XY tetrahedron of four spins with a mode that stretches one bond and shortens another

With Pauli matrices X, Y, Z, and no cut-off on the quanta, whose energy is the unit,
H = h + a†a + gV(a + a†), g = 0.3,
h = −0.25(X₁X₂ + Y₁Y₂ + X₁X₃ + Y₁Y₃ + X₁X₄ + Y₁Y₄ + X₂X₃ + Y₂Y₃ + X₂X₄ + Y₂Y₄ + X₃X₄ + Y₃Y₄),
V = −X₁X₃ − Y₁Y₃ + X₃X₄ + Y₃Y₄.
Enclose the lowest energy E.

Bounds, which may include a small safety margin, are rounded outwards (lower ones down, upper ones up). Gaps come from the printed numbers.

h has the lowest level −2.000. With |A|² = A†A, dropping |a + gV|² leaves h − 0.09V² ≥ −2.282, where
V² = 4 − 2(Z₁Z₃ + X₁X₄ + Y₁Y₄ + Z₃Z₄).
The bound ignores the commutators
C = [h, V] = −0.5i(X₁Y₂Z₃ − Y₁X₂Z₃ − Z₁X₂Y₃ + Z₁Y₂X₃ + X₁Y₃Z₄ − Y₁X₃Z₄ + Z₁X₃Y₄ − Z₁Y₃X₄ + X₂Y₃Z₄ + X₂Z₃Y₄ − Y₂X₃Z₄ − Y₂Z₃X₄) − i(X₁Z₃Y₄ − Y₁Z₃X₄),
D = [V, C] = X₁X₂ + Y₁Y₂ + X₂X₄ + Y₂Y₄ + 2(X₁X₃ + Y₁Y₃ − Z₁Z₃ + X₁X₄ + Y₁Y₄ + X₂X₃ + Y₂Y₃ + X₃X₄ + Y₃Y₄ − Z₃Z₄) + 4Z₁Z₄ + X₁X₂Y₃Y₄ − X₁X₂Z₃Z₄ + X₁Y₂X₃Y₄ + Y₁X₂Y₃X₄ + Y₁Y₂X₃X₄ − Y₁Y₂Z₃Z₄ − Z₁X₂Z₃X₄ − Z₁Y₂Z₃Y₄ − 2(X₁Y₂Y₃X₄ + Y₁X₂X₃Y₄),
C†C = 5 + 1.5(X₁X₂ + Y₁Y₂ + X₁X₃ + Y₁Y₃ + X₂X₄ + Y₂Y₄ + X₃X₄ + Y₃Y₄) − 0.5(Z₁Z₂ + Z₁Z₃ + Z₂Z₄ + Z₃Z₄) − X₁X₄ − Y₁Y₄ − Z₂Z₃ − 3Z₁Z₄ + 3(X₁X₂X₃X₄ + Y₁Y₂Y₃Y₄) + 0.5(X₁X₂Y₃Y₄ − X₁X₂Z₃Z₄ + X₁Y₂X₃Y₄ − X₁Z₂X₃Z₄ + Y₁X₂Y₃X₄ + Y₁Y₂X₃X₄ − Y₁Y₂Z₃Z₄ − Y₁Z₂Y₃Z₄ − Z₁X₂Z₃X₄ − Z₁Y₂Z₃Y₄ − Z₁Z₂X₃X₄ − Z₁Z₂Y₃Y₄) + 2(X₁Y₂Y₃X₄ + Y₁X₂X₃Y₄) + Z₁X₂X₃Z₄ + Z₁Y₂Y₃Z₄ + Z₁Z₂Z₃Z₄.

Eigenstates have ⟨[H, Va]⟩ = ⟨(C − V)a − gV²⟩ = 0. Adding cg times this and its adjoint turns the square into |a + g(1 − c)V − gcC|², and leaves h − g²[(1 + c²)V² − c(1 − c)D + c²C†C]. Its lowest level, a lower bound on E for any c, is at least −2.158 at c = 0.1, −2.129 at 0.15, −2.120 at 0.2, −2.131 at 0.25 and −2.163 at 0.3 (near the best of eleven values tried, 10 ms in all). For c = 0.2 the operator is
h − 0.0936V² + 0.0144D − 0.0036C†C = −0.3924 − 0.241(X₁X₂ + Y₁Y₂ + X₂X₄ + Y₂Y₄) + 0.0018(Z₁Z₂ + Z₂Z₄) − 0.2266(X₁X₃ + Y₁Y₃ + X₃X₄ + Y₃Y₄) + 0.1602(Z₁Z₃ + Z₃Z₄) − 0.0304(X₁X₄ + Y₁Y₄) + 0.0684Z₁Z₄ − 0.2212(X₂X₃ + Y₂Y₃) + 0.0036Z₂Z₃ − 0.0108(X₁X₂X₃X₄ + Y₁Y₂Y₃Y₄) + 0.0126(X₁X₂Y₃Y₄ − X₁X₂Z₃Z₄ + X₁Y₂X₃Y₄ + Y₁X₂Y₃X₄ + Y₁Y₂X₃X₄ − Y₁Y₂Z₃Z₄ − Z₁X₂Z₃X₄ − Z₁Y₂Z₃Y₄) − 0.036(X₁Y₂Y₃X₄ + Y₁X₂X₃Y₄) + 0.0018(X₁Z₂X₃Z₄ + Y₁Z₂Y₃Z₄ + Z₁Z₂X₃X₄ + Z₁Z₂Y₃Y₄) − 0.0036(Z₁X₂X₃Z₄ + Z₁Y₂Y₃Z₄ + Z₁Z₂Z₃Z₄).

The adiabatic bound works with the coordinate q = (a + a†)/2 instead. The zero-point energy of an oscillator of frequency κ gives a†a ≥ (1 − κ²)q² − (1 − κ)/2, and what is left can be minimized at each q. The lowest level of h + 0.6qV is concave in q, so it lies above its chords, and its slope is at most 1.74 in size. At q = 0, ±0.2, …, ±1.2 it is at least −2.001, −2.013, −2.053, −2.12, −2.217, −2.347, −2.509. With κ = 0.7 the worst piece is −2.001 − 0.06q + 0.51q² − 0.15, at q ≈ 0.059, so E ≥ −2.153. A finer and wider grid gives −2.103 at κ = 0.8, and a coherent state at q = 0 gives E ≤ −1.999.

Ritz gives −2.0614 with 1 quantum, −2.0687 with 2 and −2.069804 with 4. From below, E ≥ x if every 16×16 pivot Fₙ = h + n − x − (n + 1)g²VFₙ₊₁⁻¹V is positive, where a completed square shows Fₙ ≥ n/2 for large n. With that and Ritz at 16 quanta, E is in [−2.0698145, −2.0698144] (50 ms). Relative to the shift from h's level (≈ 0.0698) the gaps are 304% (square), 72% (commutator) and 48% (adiabatic).

uncertified means | h | V² | D | C†C
lowest level at c = 0 | −1.96 | 3.61 | 18.47 | 23.65
at c = 0.2 | −1.98 | 3.22 | 17.55 | 23.87
Ritz state, with ⟨a†a⟩ ≈ 0.028 | −1.93 | 3.03 | 16.07 | 23.95

As g varies, with the lower bounds on the left:
g | square | commutator (c) | adiabatic (κ) | E | coherent state
0.075 | −2.016 | −2.007 (0.2) | −2.008 (0.985) | [−2.004, −2.003] | −1.999
0.15 | −2.063 | −2.028 (0.2) | −2.026 (0.95) | [−2.016, −2.015] | −1.999
0.225 | −2.148 | −2.064 (0.2) | −2.061 (0.88) | [−2.037, −2.036] | −1.999
0.3 | −2.282 | −2.120 (0.2) | −2.103 (0.8) | [−2.070, −2.069] | −1.999
0.45 | −2.758 | −2.321 (0.2) | −2.301 (0.4) | [−2.207, −2.206] | −1.999
0.6 | −3.639 | −2.945 (0.15) | −3.360 (0.1) | [−2.881, −2.879] | −2.879